Weighted clusters for the spin-1 Heisenberg model on a bond-depleted checkerboard lattice, J = (1, 0.5)

Spins 1 sit on an infinite checkerboard lattice with 1/2 of its bonds removed. Its 2D cell has two sites (A1, A2), and A1(0,1) is A1 shifted by (0,1) cells. Each cell's three bonds form two symmetry classes:
class 1, J₁ = 1: A1–A2 (making dimers)
class 2, J₂ = 0.5: A1–A1(0,1), A2–A2(1,0) (making chains)
H = Σ J Sᵢ·Sⱼ counts each bond once, with ħ = 1. Bound the ground-state energy per site, e.

Bounds are rounded outwards (lower ones down, upper ones up). Unless stated otherwise, gaps and percentages come from the printed numbers.

Let c₁, c₂ be the means of ⟨S·S⟩ over each class. Then e = 0.5 c₁ + 0.5 c₂. Adding angular momenta shows c₁ + c₂ ≥ −3 on a two-arm star (A1, A2, A1(0,1)). Multiplying by 0.5 gives e ≥ −1.5000.

Any state bounds e from above. These repeat a unit along the given cell vectors, perhaps with commuting or disjoint gates on top, so that interval arithmetic can evaluate them on the infinite lattice.
optimized unit | repeated by | e ≤
four unentangled spins | (1,1) (1,−1) | −1 + 10⁻⁶
four spins with 6 commuting gates exp(−iθSᶻSᶻ), one a bond, in local axes | (1,1) (1,−1) | −1.2108
one 8-site cluster | (2,0) (0,2) | −1.2100
two 10-site clusters joined by four 3-site and four 2-site gates | (3,−1) (1,3) | −1.2483

For Anderson's cluster bound, spread one cell's total couplings, 1 for c₁ and 1 for c₂, over the matching terms in a cluster, to make an operator W. Averaged over its symmetry copies, ⟨W⟩ = 2e in the ground state, so e ≥ λ/2 for its lowest eigenvalue λ. The weights can be tuned, and other terms added with weights that cancel over equivalent places, since neither changes that average. These are six of 46 clusters tried with tuned weights, each the best trade-off of bound and simplicity in its size range, except V, picked as a weaker contrast:
I, A1 with its three neighbours: A1, A2, A1(0,−1), A1(0,1)
II, A1 with its three neighbours and one further site: A1, A2, A1(0,−1), A1(0,1), A2(0,1)
III, a class-2 bond with its four neighbours and one further site: A1, A1(0,1), A2, A2(0,1), A1(0,−1), A1(0,2), A2(0,−1)
IV, A1 with its three neighbours and four further sites: A1, A2, A1(0,−1), A1(0,1), A2(−1,0), A2(0,−1), A2(0,1), A2(1,0)
V, a class-1 bond with its four neighbours and two further sites: A1, A2, A1(0,1), A2(−1,0), A1(0,−1), A2(1,0), A1(−1,0), A2(0,1)
VI, a class-1 bond with its four neighbours and four further sites: A1, A2, A1(0,1), A2(−1,0), A1(0,−1), A2(1,0), A1(1,0), A2(0,−1), A1(−1,0), A2(0,1)

The table has certified lower bounds on e, with the number of free weights in brackets. The gap is from a row's best bound to the best trial state's energy, relative to that energy's magnitude, 1.2483.
cluster | sites | bonds by class | equal weights | tuned weights | added pair terms | added four-site terms | gap | seconds
I | 4 | 1+2 | −1.3714 | −1.3714 (1) | −1.3714 (2) | none free | 9.9% | <0.1
II | 5 | 2+2 | −1.4005 | −1.3654 (2) | −1.3648 (6) | none free | 9.3% | <0.1
III | 7 | 3+3 | −1.3724 | −1.3450 (4) | −1.3351 (20) | −1.3350 (35) | 6.9% | 0.8
IV | 8 | 3+4 | −1.3856 | −1.3276 (5) | −1.3208 (28) | −1.3208 (49) | 5.8% | 3
V | 8 | 3+4 | −1.4272 | −1.3432 (2) | −1.3329 (8) | none free | 6.8% | 0.9
VI | 10 | 5+4 | −1.3874 | −1.3222 (3) | −1.3146 (22) | not run | 5.3% | 28
On VI, tuned weights close 47% of the gap from −1.3874 and added pair terms 5.5%.

Number the sites of IV from 1 to 8. Each row's terms share its weight evenly.
for | terms | equal weight | mean in a ground state of that W | tuned weight
c₁ | 1–2 | 1/3 | −1.240 | 0.74
c₁ | 3–6 | 1/3 | −1.741 | 0.13
c₁ | 4–7 | 1/3 | −1.741 | 0.13
c₂ | 1–3 | 0.25 | −1.066 | 0.33
c₂ | 1–4 | 0.25 | −1.066 | 0.33
c₂ | 2–5 | 0.25 | −1.329 | 0.17
c₂ | 2–8 | 0.25 | −1.329 | 0.17
Equal weights let c₁ be −1.741 on 4–7 but −1.240 on the equivalent 1–2. Tuning gives these two terms the weights 0.13 and 0.74, and both means become −1.520 in a mixture of the tuned W's lowest states. For total Sᶻ = 0, 1, 2, 3, 4, W's lowest levels are −2.6552, −2.6552, −2.6552, −2.4683, −2.2157, and no other sector goes below the least of them. With these rounded weights, interval Cholesky factorization proves W ≥ −2.6552, so e ≥ −1.3276.

That optimum still tells apart operators that the lattice makes equivalent. Added terms equalize the sets (a), (b) and (c) in turn, each the best of up to four tried, using five of the 23 further free weights.
set | added terms | mean just before its turn | weight
(a) | S·S on 3–4 | 0.852 | −0.08
(a) | S·S on 5–8 | 1.000 | 0.08
(b) | S·S on 1–5 | 0.858 | 0.04
(b) | S·S on 1–6 | 0.829 | −0.1
(b) | S·S on 2–4 | 0.859 | 0.06
(c) | S·S on 1–7 | 0.825 | −0.1
(c) | S·S on 1–8 | 0.865 | 0.04
(c) | S·S on 2–3 | 0.864 | 0.06
The seven earlier weights are now 0.78, 0.11, 0.11, 0.28, 0.28, 0.22, 0.22. With this rounding, W ≥ −2.6418, so e ≥ −1.3209, a gain of 0.0067. With unrounded weights, the three steps bring 79%, 7% and 14% of the gain. The table's −1.3208 comes from a separate certificate, with all 28 free weights tuned to seven decimals.

The best lower bound is the table's entry for VI with added pair terms, whose certificate isn't printed. So −1.3146 ≤ e ≤ −1.2483, which is 0.2483 to 0.3146 below the unentangled state's −1. Quantum Monte Carlo on 968 sites at temperature 1/20 gives an uncertified −1.2570 ± 0.0003, 87% of the way from the lower bound to the upper.
uncertified mean | optimum of cluster VI | best trial state | difference × coefficient in e
c₁ | −1.5046 | −1.4886 | 0.0080
c₂ | −1.1245 | −1.0081 | 0.0582
The last column adds up to 0.0662, which differs from cluster VI's gap of 0.0663 owing to rounding.

Retuning cluster IV, without added terms, at other values of J₂ gives these bounds, beside its uncertified means:
J₂ | e ≥ | c₁ | c₂
−0.1 | −1.0093 | −1.98 | 0.20
0.1 | −1.0101 | −1.98 | −0.22
0.3 | −1.1228 | −1.72 | −0.87
0.7 | −1.5675 | −1.38 | −1.25
0.9 | −1.8250 | −1.28 | −1.32
1.3 | −2.3689 | −1.12 | −1.39
Used as a trial state at another J₂, the original ground state has energy e + (c₂)(J₂ − 0.5), which can't be below that row's bound. Since e ≤ −1.2483, J₂ = 1.3 gives c₂ ≥ (−2.3689 + 1.2483)/0.8 ≥ −1.401 and J₂ = 0.3 gives c₂ ≤ (−1.1228 + 1.2483)/(−0.2) ≤ −0.627.